Pairing of 49 active spin-½ fermions in an evenly spaced ladder of 10-fold levels: quasi-spin bounds

The model keeps seven levels at ε = 0, 1, 2, 3, 4, 5, 6 (in model units), with room for 5, 5, 5, 5, 5, 5, 5 time-reversed pairs. Of the 49 spin-½ fermions, one in level 3 stays unpaired (seniority 1), and its fixed energy 2 is left out. With p_j pairs in level j, and S₊ = Σ S_j₊ creating a pair in any state,
H = 2 p₂ + 4 p₃ + 6 p₄ + 8 p₅ + 10 p₆ + 12 p₇ − G S₊S₋, G = 0.8.
Bound the lowest energy E in this sector.

Bounds are rounded outwards (lower ones down, upper ones up), and the terms that go into them to the safe side. Gaps come from the printed numbers, unless stated otherwise.

Blocking leaves Ω = 5, 5, 4, 5, 5, 5, 5 places for 24 pairs. The levels are quasi-spins 5/2, 5/2, 2, 5/2, 5/2, 5/2, 5/2, with S_j₊S_j₋ = p_j(Ω_j − p_j + 1). The Fermi sea p = (5, 5, 4, 5, 5, 0, 0) gives E ≤ 96 − 0.8·(5·1 + 5·1 + 4·1 + 5·1 + 5·1) = 76.8. The total quasi-spin is ≤ 17, so its Casimir gives S₊S₋ ≤ 24·11 = 264 and E ≥ 96 − 0.8·264 = −115.2. The state φ that attains 264 fills each level to 12/17, and has energy (12/17)·206 − 211.2 ≤ −65.7.

Cauchy–Schwarz. Here the hole ordering S₊S₋ = S₋S₊ + 14 does better. With weights w = 0.13, 0.13, 0.12, 0.14, 0.16, 0.16, 0.16 of sum 1, S₋S₊ ≤ Σ S_j₋S_j₊/w_j, so H ≥ Σ f_j(p_j) − 11.2 with convex f_j:
f₁ = −(0.8/0.13)(p + 1)(5 − p), increments −18.5, −6.2, 6.2, 18.5, 30.8
f₂ = 2 p − (0.8/0.13)(p + 1)(5 − p), increments −16.5, −4.2, 8.2, 20.5, 32.8
f₃ = 4 p − (0.8/0.12)(p + 1)(4 − p), increments −9.3, 4.0, 17.3, 30.7
f₄ = 6 p − (0.8/0.14)(p + 1)(5 − p), increments −11.1, 0.3, 11.7, 23.1, 34.6
f₅ = 8 p − (0.8/0.16)(p + 1)(5 − p), increments −7.0, 3.0, 13.0, 23.0, 33.0
f₆ = 10 p − (0.8/0.16)(p + 1)(5 − p), increments −5.0, 5.0, 15.0, 25.0, 35.0
f₇ = 12 p − (0.8/0.16)(p + 1)(5 − p), increments −3.0, 7.0, 17.0, 27.0, 37.0
The 24 smallest increments end at 23.0 (next: 23.1) and give p = (4, 4, 3, 3, 4, 3, 3), so E ≥ −30.77 − 22.77 − 14.67 − 27.72 + 7 − 10 − 4 − 11.2 ≥ −114.2.

Pair vibrations (RPA). Close the lowest five levels, with 24 pairs and energy 96. Let b = S_j₋/√Ω_j above and S_j₊/√Ω_j below. Then b†b is at most the number of excitations and [b, b†] ≤ 1, so Bogoliubov's sum of squares for true bosons, if stable, still bounds H from below. Give the bosons the coupling 0.064, and bound the other 0.736 of G by the Casimir. The modes solve
5/z + 5/(z − 2) + 4/(z − 4) + 5/(z − 6) + 5/(z − 8) + 5/(10 − z) + 5/(12 − z) = 1/0.064.
At z = 8.87 the left side is at most 0.5637 + 0.7279 + 0.8214 + 1.7422 + 5.7472 + 4.4248 + 1.5975 < 1/0.064, so this chemical potential is stable, and the roots below that are ≤ 0.25, 2.3, 4.27, 6.39 and 8.87. Their shifts from the closed levels give the zero-point energy, so E ≥ 96 − (0.25 − 0) − (2.3 − 2) − (4.27 − 4) − (6.39 − 6) − (8.87 − 8) − 0.736·264 ≥ −100.4.

Two-level pieces. Write H as a sum of six pieces, each with one step of the spectrum and a share of G, so that E is at least the sum of their minima. With q pairs above level k, a piece is tridiagonal in q, for two quasi-spins that Perron–Frobenius makes maximal.
k | piece | quasi-spins | q | lowest ≥
1 | 2 q − 0.088 S₊S₋ | 5/2, 29/2 | 19 to 24 | 16.74
2 | 2 q − 0.128 S₊S₋ | 5, 12 | 14 to 24 | −1.18
3 | 2 q − 0.152 S₊S₋ | 7, 10 | 10 to 20 | −13.21
4 | 2 q − 0.152 S₊S₋ | 19/2, 15/2 | 5 to 15 | −20.36
5 | 2 q − 0.152 S₊S₋ | 12, 5 | 0 to 10 | −27.26
6 | 2 q − 0.128 S₊S₋ | 29/2, 5/2 | 0 to 5 | −27.68
Piece 1 has diagonal (19.168, 21.696, 24.576, 27.808, 31.392, 35.328) and off-diagonal −0.088·(√1000, √1512, √1584, √1288, √720). Shifted by −16.74, its pivots are 2.43, 1.77, 1.21, 0.912, 3.72, 17 > 0.
Piece 6 has diagonal (−18.432, −19.248, −19.552, −19.344, −18.624, −17.392) and off-diagonal −0.128·(√720, √1288, √1584, √1512, √1000). Shifted by 27.68, its pivots are 9.25, 7.16, 5.18, 3.33, 1.61, 0.086 > 0.
Summing all six, E ≥ −72.95.

Barta. No off-diagonal element of H is positive, so E is at least the least local energy Hψ/ψ of any ψ > 0. With the amplitude Π x_j^p_j on each placement of the 24 pairs, Hψ/ψ = Σ 2ε_j p_j − G[24 + (Σ p_j/x_j)(Σ (Ω_j − p_j) x_j)]. For x = 1, 0.94, 0.882, 0.822, 0.764, 0.702, 0.647, the five lowest of the 6,286 fillings p and the highest are
(5, 5, 4, 0, 0, 5, 5): 136 − 0.8·(24 + 29.705·7.93) ≥ −71.65
(0, 0, 4, 5, 5, 5, 5): 196 − 0.8·(24 + 32.01286·9.7) ≥ −71.62
(5, 5, 3, 1, 0, 5, 5): 138 − 0.8·(24 + 29.788·7.99) ≥ −71.61
(0, 1, 3, 5, 5, 5, 5): 194 − 0.8·(24 + 31.943·9.642) ≥ −71.60
(4, 0, 0, 5, 5, 5, 5): 180 − 0.8·(24 + 31.478·9.228) ≥ −71.59
(0, 5, 4, 5, 5, 5, 0): 146 − 0.8·(24 + 29.605·8.235) ≥ −68.24
So E ≥ −71.65.

The projected BCS state (S₁₊ + 0.93 S₂₊ + 0.87 S₃₊ + 0.81 S₄₊ + 0.75 S₅₊ + 0.7 S₆₊ + 0.64 S₇₊)²⁴|blocked⟩/24! has a squared norm of about 5043, the t²⁴ coefficient of (1 + t)⁵ (1 + 0.8649 t)⁵ (1 + 0.7569 t)⁴ (1 + 0.6561 t)⁵ (1 + 0.5625 t)⁵ (1 + 0.49 t)⁵ (1 + 0.4096 t)⁵. It has ⟨p⟩ ≈ 3.97, 3.84, 2.97, 3.57, 3.40, 3.24, 3.02 and, from unrounded values, Σ 2ε_j⟨p_j⟩ ≤ 136.8025 and ⟨S₊S₋⟩ ≥ 258.6596, so E ≤ 136.8025 − 0.8·258.6596 ≤ −70.125. Barta's least and greatest local energies Hψ/ψ for a converged ψ > 0 (6,286 components, 0.3 s) give −70.129 ≤ E ≤ −70.128, with ⟨p⟩ ≈ 3.96, 3.85, 2.97, 3.56, 3.40, 3.22, 3.03. That upper bound is a gain of 146.928 on the sea, of which this projected state misses 0.0020%.

The column G = 0.8 gives the gap from each lower bound above to −70.128, as a share of that gain. The other two use their own gains, and retuned, unrounded bounds.
method | G = 0.2 | G = 0.8 | G = 3.2 | time
Casimir | 226% | 31% | 6.7% | <1 ms
Cauchy–Schwarz | 54% | 30% | 22% | 80 ms
bosons | 124% | 21% | 4.6% | 0.2 s
two-level pieces | 44% | 1.9% | 0.10% | 0.2 s
Barta | 26% | 1.0% | 0.051% | 0.1 s